Local energies for the Bose–Hubbard model on two triangles that share a side

The bonds ⟨ij⟩ are 1–2, 1–3, 2–3, 2–4, 3–4. N bosons have H = −Σ t(bᵢ†bⱼ + bⱼ†bᵢ) + Σ U nᵢ(nᵢ − 1)/2. Enclose the lowest eigenvalue E₀ for
  (a) N = 3; t = 1; U = 1
  (b) N = 3; t = 1; U = 4
  (c) N = 3; t = 1; U = −1

Bounds are rounded outwards (lower ones down, upper ones up). Percentages come from the rounded numbers as printed.

(a) Use the symmetric wavefunction ψ of the N positions, labelled by the sites' occupations. A hop from a site with n bosons then carries a factor n. No off-diagonal element is positive, so by Perron–Frobenius some ground state is nonnegative and has every symmetry. Up to the site permutations (1 4) and (2 3), the amplitudes (with their weights) are ψ₁ on 3000 (2), ψ₂ on 2100 (12), ψ₃ on 2001 (6), ψ₄ on 1200 (12), ψ₅ on 1110 (12), ψ₆ on 1101 (12), ψ₇ on 0300 (2), ψ₈ on 0210 (6). The weight w counts the configurations that share an amplitude, times N!/Π nᵢ!. H is symmetric for the squared norm Σ wψ², and ⟨H⟩ = Σ wψ(Hψ)/Σ wψ². On the amplitudes, H acts as
  (Hψ)₁ = 3ψ₁ − 6ψ₂
  (Hψ)₂ = −ψ₁ − ψ₃ − 2ψ₄ − 2ψ₅
  (Hψ)₃ = −2ψ₂ + ψ₃ − 4ψ₆
  (Hψ)₄ = −2ψ₂ + ψ₄ − 2ψ₅ − 2ψ₆ − ψ₇ − ψ₈
  (Hψ)₅ = −2ψ₂ − 2ψ₄ − 2ψ₆ − 2ψ₈
  (Hψ)₆ = −2ψ₃ − 2ψ₄ − 2ψ₅ − ψ₆
  (Hψ)₇ = −6ψ₄ + 3ψ₇ − 3ψ₈
  (Hψ)₈ = −2ψ₄ − 4ψ₅ − ψ₇ − ψ₈
The row sums are −3, −6, −5, −7, −8, −7, −6, −8, so E₀ ≥ −8 (Gershgorin).

For any positive ψ, the lowest level is a weighted average of the entry-by-entry ratios Hψ/ψ, as the overlap of ψ with that nonnegative ground state shows. So the least ratio is a lower bound (Barta), while ⟨H⟩ is an upper bound. ψ = (3, 4, 4, 5, 6, 5, 5, 6) gives Hψ = (−15, −29, −24, −36, −40, −35, −33, −45), with ratios of about −5, −7.25, −6, −7.2, −6.67, −7, −6.6, −7.5. The least gives E₀ ≥ −15/2 = −7.5, and ⟨H⟩ = (−90 − 1392 − 576 − 2160 − 2880 − 2100 − 330 − 1620)/(18 + 192 + 96 + 300 + 432 + 300 + 50 + 216) = −2787/401 ≤ −6.9501.

ψ = (8, 12, 10, 15, 17, 14, 15, 19) gives Hψ = (−48, −82, −70, −105, −120, −98, −102, −132), with ratios of about −6, −6.83, −7, −7, −7.06, −7, −6.8, −6.95. The least gives E₀ ≥ −120/17 ≥ −7.0589, and ⟨H⟩ = (−768 − 11808 − 4200 − 18900 − 24480 − 16464 − 3060 − 15048)/(128 + 1728 + 600 + 2700 + 3468 + 2352 + 450 + 2166) ≤ −6.9693.

Hence −7.0589 ≤ E₀ ≤ −6.9693, a gap of 1.3% of the trial energy's depth below the best unsymmetrized configuration (at 0). Numerically (uncertified) E₀ ≈ −6.9713, so the lower bound has 98% of the slack.

(b) Now
  (Hψ)₁ = 12ψ₁ − 6ψ₂
  (Hψ)₂ = −ψ₁ + 3ψ₂ − ψ₃ − 2ψ₄ − 2ψ₅
  (Hψ)₃ = −2ψ₂ + 4ψ₃ − 4ψ₆
  (Hψ)₄ = −2ψ₂ + 4ψ₄ − 2ψ₅ − 2ψ₆ − ψ₇ − ψ₈
  (Hψ)₅ = −2ψ₂ − 2ψ₄ − 2ψ₆ − 2ψ₈
  (Hψ)₆ = −2ψ₃ − 2ψ₄ − 2ψ₅ − ψ₆
  (Hψ)₇ = −6ψ₄ + 12ψ₇ − 3ψ₈
  (Hψ)₈ = −2ψ₄ − 4ψ₅ − ψ₇ + 2ψ₈
The row sums are 6, −3, −2, −4, −8, −7, 3, −5, so E₀ ≥ −8.

ψ = (1, 2, 2, 3, 4, 4, 2, 3) gives Hψ = (0, −11, −12, −13, −24, −22, −3, −18), with ratios of about 0, −5.5, −6, −4.33, −6, −5.5, −1.5, −6. The least gives E₀ ≥ −6, and ⟨H⟩ = (−264 − 144 − 468 − 1152 − 1056 − 12 − 324)/(2 + 48 + 24 + 108 + 192 + 192 + 8 + 54) = −855/157 ≤ −5.4458.

ψ = (3, 8, 8, 10, 16, 15, 6, 12) gives Hψ = (−12, −39, −44, −56, −90, −83, −24, −66), with ratios of about −4, −4.875, −5.5, −5.6, −5.625, −5.53, −4, −5.5. The least gives E₀ ≥ −45/8 = −5.625, and ⟨H⟩ = (−72 − 3744 − 2112 − 6720 − 17280 − 14940 − 288 − 4752)/(18 + 768 + 384 + 1200 + 3072 + 2700 + 72 + 864) = −8318/1513 ≤ −5.4976.

Hence −5.625 ≤ E₀ ≤ −5.4976, a gap of 2.3% of the trial energy's depth below the best unsymmetrized configuration (at 0). Numerically E₀ ≈ −5.5038, so the lower bound has 95% of the slack.

(c) Now
  (Hψ)₁ = −3ψ₁ − 6ψ₂
  (Hψ)₂ = −ψ₁ − 2ψ₂ − ψ₃ − 2ψ₄ − 2ψ₅
  (Hψ)₃ = −2ψ₂ − ψ₃ − 4ψ₆
  (Hψ)₄ = −2ψ₂ − ψ₄ − 2ψ₅ − 2ψ₆ − ψ₇ − ψ₈
  (Hψ)₅ = −2ψ₂ − 2ψ₄ − 2ψ₆ − 2ψ₈
  (Hψ)₆ = −2ψ₃ − 2ψ₄ − 2ψ₅ − ψ₆
  (Hψ)₇ = −6ψ₄ − 3ψ₇ − 3ψ₈
  (Hψ)₈ = −2ψ₄ − 4ψ₅ − ψ₇ − 3ψ₈
The row sums are −9, −8, −7, −9, −8, −7, −12, −10, so E₀ ≥ −12.

ψ = (3, 3, 2, 3, 3, 2, 5, 4) gives Hψ = (−27, −23, −16, −28, −24, −18, −45, −35), with ratios of about −9, −7.67, −8, −9.33, −8, −9, −9, −8.75. The least gives E₀ ≥ −28/3 ≥ −9.3334, and ⟨H⟩ = (−162 − 828 − 192 − 1008 − 864 − 432 − 450 − 840)/(18 + 108 + 24 + 108 + 108 + 48 + 50 + 96) = −597/70 ≤ −8.5285.

ψ = (8, 7, 5, 9, 8, 6, 16, 12) gives Hψ = (−66, −61, −43, −79, −68, −50, −138, −102), with ratios of about −8.25, −8.71, −8.6, −8.78, −8.5, −8.33, −8.625, −8.5. The least gives E₀ ≥ −79/9 ≥ −8.7778, and ⟨H⟩ = (−1056 − 5124 − 1290 − 8532 − 6528 − 3600 − 4416 − 7344)/(128 + 588 + 150 + 972 + 768 + 432 + 512 + 864) ≤ −8.5840.

Hence −8.7778 ≤ E₀ ≤ −8.5840, a gap of 3.5% of the trial energy's depth below the best unsymmetrized configuration (at −3). Numerically E₀ ≈ −8.5869, so the lower bound has 99% of the slack.